Cluster expansion of a lattice gas on the rectangular lattice: how to share the energy among clusters

The infinite rectangular lattice consists of the integer points (x, y), with metric R² = x² + 2y². Each site has an occupation n = 0 or 1, and H = Σ V nᵢnⱼ + Σ W nᵢnⱼnₖ − Σ μ nᵢ, counting each pair once, with couplings labelled by symmetry class. W₁ acts on every image of the right triangle (0,0), (1,0), (0,1) (4 per site). W₂ acts on every image of the straight row (0,0), (1,0), (2,0) (1 per site).

class | R² | example | pairs per site
1 | 1 | (0,0) to (1,0) | 1
2 | 2 | (0,0) to (0,1) | 1
3 | 3 | (0,0) to (1,1) | 2

Bound the ground-state energy per site, E₀, for (V₁, V₂, V₃, W₁, W₂, μ) = (4, 2, 1, 1, 1, 17), (10, 5, 1, 3, 1, 41) and (10, 5, 2, 2, −1, 47).

With spatial averages θ = ⟨n⟩, P = ⟨nᵢnⱼ⟩ and T = ⟨nᵢnⱼnₖ⟩, the energy per site is E = V₁P₁ + V₂P₂ + 2V₃P₃ + 4W₁T₁ + W₂T₂ − μθ. If a cluster's energy ε averages to E over its symmetry images, then E₀ ≥ min ε. Equal shares divide each coefficient by the number of such terms in the cluster. Optimized shares, from a linear program, move weight between terms that are congruent under the lattice's symmetries. Consistent marginals also allow differences of congruent products that are not in H, which average to zero too. Every bound is checked exactly on all states. The clusters need not be nested, and a site's letter also stands for its value.

sites | cluster | terms in θ, P₁, P₂, P₃, T₁, T₂ | states up to symmetry
5 | a (0,−1), b (−1,0), c (0,0), d (1,0), e (0,1) | 5, 2, 2, 4, 4, 1 | 18
6 | a (0,0), b (1,0), c (2,0), d (0,1), e (1,1), f (2,1) | 6, 4, 3, 4, 8, 2 | 24
8 | a (−1,0), b (0,0), c (1,0), d (2,0), e (−1,1), f (0,1), g (1,1), k (2,1) | 8, 6, 4, 6, 12, 4 | 76
10 | a (−1,0), b (0,0), c (1,0), d (2,0), e (3,0), f (−1,1), g (0,1), k (1,1), l (2,1), m (3,1) | 10, 8, 5, 8, 16, 6 | 288
12 | a (−1,0), b (0,0), c (1,0), d (2,0), e (−1,1), f (0,1), g (1,1), k (2,1), l (−1,2), m (0,2), o (1,2), p (2,2) | 12, 9, 8, 12, 24, 6 | 1120

The 6-site cluster can be checked by hand. The table below lists its states up to symmetry, with their sums of the terms in θ, P₁, P₂, P₃, T₁, T₂, and their energies.
For (4, 2, 1, 1, 1, 17), equal shares for (θ, P₁, P₂, P₃, T₁, T₂) are (−17/6, 1, 2/3, 1/2, 1/2, 1/2), which gives ε₁ ≥ −10. Adding (7/12)(a + c + d + f) − (7/6)(b + e) − (1/12)(abd + ade + bcf + cef) + (1/12)(abe + bce + bde + bef), which averages to 0, gives ε₁′ ≥ −23/3.
For (10, 5, 1, 3, 1, 41), equal shares are (−41/6, 5/2, 5/3, 1/2, 3/2, 1/2), which gives ε₂ ≥ −24. Adding (5/6)(a + c + d + f) − (5/3)(b + e) + (7/12)(ad + cf) − (7/6)be, which averages to 0, gives ε₂′ ≥ −39/2.
For (10, 5, 2, 2, −1, 47), equal shares are (−47/6, 5/2, 5/3, 1, 1, −1/2), which gives ε₃ ≥ −28. Adding (1/3)(a + c + d + f) − (2/3)(b + e) + (29/24)(ad + cf) − (29/12)be, which averages to 0, gives ε₃′ ≥ −97/4.

abcdef | sums of its terms | 6ε₁ | 12ε₁′ | 6ε₂ | 4ε₂′ | 6ε₃ | 8ε₃′
000000 | 0, 0, 0, 0, 0, 0 | 0 | 0 | 0 | 0 | 0 | 0
000001 | 1, 0, 0, 0, 0, 0 | −17 | −27 | −41 | −24 | −47 | −60
000010 | 1, 0, 0, 0, 0, 0 | −17 | −48 | −41 | −34 | −47 | −68
000011 | 2, 1, 0, 0, 0, 0 | −28 | −63 | −67 | −48 | −79 | −108
000101 | 2, 0, 0, 0, 0, 0 | −34 | −54 | −82 | −48 | −94 | −120
000111 | 3, 2, 0, 0, 0, 1 | −36 | −72 | −90 | −60 | −114 | −152
001001 | 2, 0, 1, 0, 0, 0 | −30 | −46 | −72 | −39 | −84 | −97
001010 | 2, 0, 0, 1, 0, 0 | −31 | −69 | −79 | −56 | −88 | −120
001011 | 3, 1, 1, 1, 1, 0 | −35 | −71 | −86 | −55 | −104 | −129
001100 | 2, 0, 0, 0, 0, 0 | −34 | −54 | −82 | −48 | −94 | −120
001101 | 3, 0, 1, 0, 0, 0 | −47 | −73 | −113 | −63 | −131 | −157
001110 | 3, 1, 0, 1, 0, 0 | −42 | −84 | −105 | −70 | −120 | −160
001111 | 4, 2, 1, 1, 1, 1 | −43 | −80 | −109 | −67 | −139 | −173
010010 | 2, 0, 1, 0, 0, 0 | −30 | −88 | −72 | −66 | −84 | −142
010011 | 3, 1, 1, 1, 1, 0 | −35 | −90 | −86 | −72 | −104 | −166
010101 | 3, 0, 0, 2, 0, 0 | −45 | −90 | −117 | −78 | −129 | −172
010111 | 4, 2, 1, 2, 2, 1 | −37 | −86 | −97 | −76 | −127 | −194
011011 | 4, 2, 2, 2, 4, 0 | −30 | −74 | −72 | −57 | −102 | −151
011101 | 4, 1, 1, 2, 1, 0 | −49 | −92 | −124 | −77 | −145 | −181
011110 | 4, 2, 1, 2, 2, 0 | −40 | −92 | −100 | −78 | −124 | −190
011111 | 5, 3, 2, 3, 5, 1 | −32 | −70 | −83 | −61 | −125 | −179
101101 | 4, 0, 2, 0, 0, 0 | −60 | −92 | −144 | −78 | −168 | −194
101111 | 5, 2, 2, 2, 2, 1 | −50 | −88 | −128 | −74 | −164 | −194
111111 | 6, 4, 3, 4, 8, 2 | −24 | −48 | −66 | −44 | −126 | −168

For (4, 2, 1, 1, 1, 17), take vacancies only where x − y ≡ 0 mod 3 (3-site cell). Its moments (θ, P₁, P₂, P₃, T₁, T₂) are (2/3, 1/3, 1/3, 1/2, 1/6, 0), so E₀ ≤ −23/3. The table gives a lowest state of each cluster under equal shares, and its lower bounds. Gaps, in brackets, are relative to the ordering energy (a uniformly random configuration’s energy minus this one’s), −47/8 + 23/3 = 43/24. Consistent marginals gain nothing over optimized shares on these clusters.

sites | lowest state | equal | optimized
5 | 11011 | −58/5 (220%) | −25/3 (37%)
6 | 101101 | −10 (130%) | −23/3
8 | 10111101 | −35/4 (60%) | −23/3
10 | 1010110101 | −9 (74%) | −23/3
12 | 101110011011 | −79/9 (62%) | −23/3

So E₀ = −23/3. On 5 sites equal shares pick 11011, which, averaged over the cluster's symmetries, gives ⟨c⟩ = 0 but ⟨a⟩ = 1, although these are congruent.

For (10, 5, 1, 3, 1, 41), take particles only where x + y ≡ 0 mod 2 (2-site cell). Its moments are (1/2, 0, 0, 1/2, 0, 0), so E₀ ≤ −39/2. Gaps, in brackets, are relative to the ordering energy, −117/8 + 39/2 = 39/8. Consistent marginals gain nothing over optimized shares on these clusters.

sites | lowest state | equal | optimized
5 | 11011 | −154/5 (232%) | −64/3 (38%)
6 | 101101 | −24 (92%) | −39/2
8 | 10111101 | −263/12 (50%) | −39/2
10 | 1010111011 | −217/10 (45%) | −39/2
12 | 101111011011 | −263/12 (50%) | −39/2

So E₀ = −39/2.

For (10, 5, 2, 2, −1, 47), take vacancies only where 2x + y ≡ 0 mod 4 (4-site cell). Its moments are (3/4, 1/2, 1/2, 1/2, 1/4, 1/2), so E₀ ≤ −97/4. Gaps, in brackets, are relative to the ordering energy, −143/8 + 97/4 = 51/8. Consistent marginals gain nothing over optimized shares on these clusters.

sites | lowest state | equal | optimized
5 | 11011 | −168/5 (147%) | −76/3 (17%)
6 | 101101 | −28 (59%) | −97/4
8 | 10111101 | −313/12 (29%) | −97/4
10 | 1010111111 | −261/10 (29%) | −97/4
12 | 111110011111 | −28 (59%) | −97/4

So E₀ = −97/4.

The linear programs for the two largest clusters took 0.1 s on 10 sites and 0.6 s on 12 sites.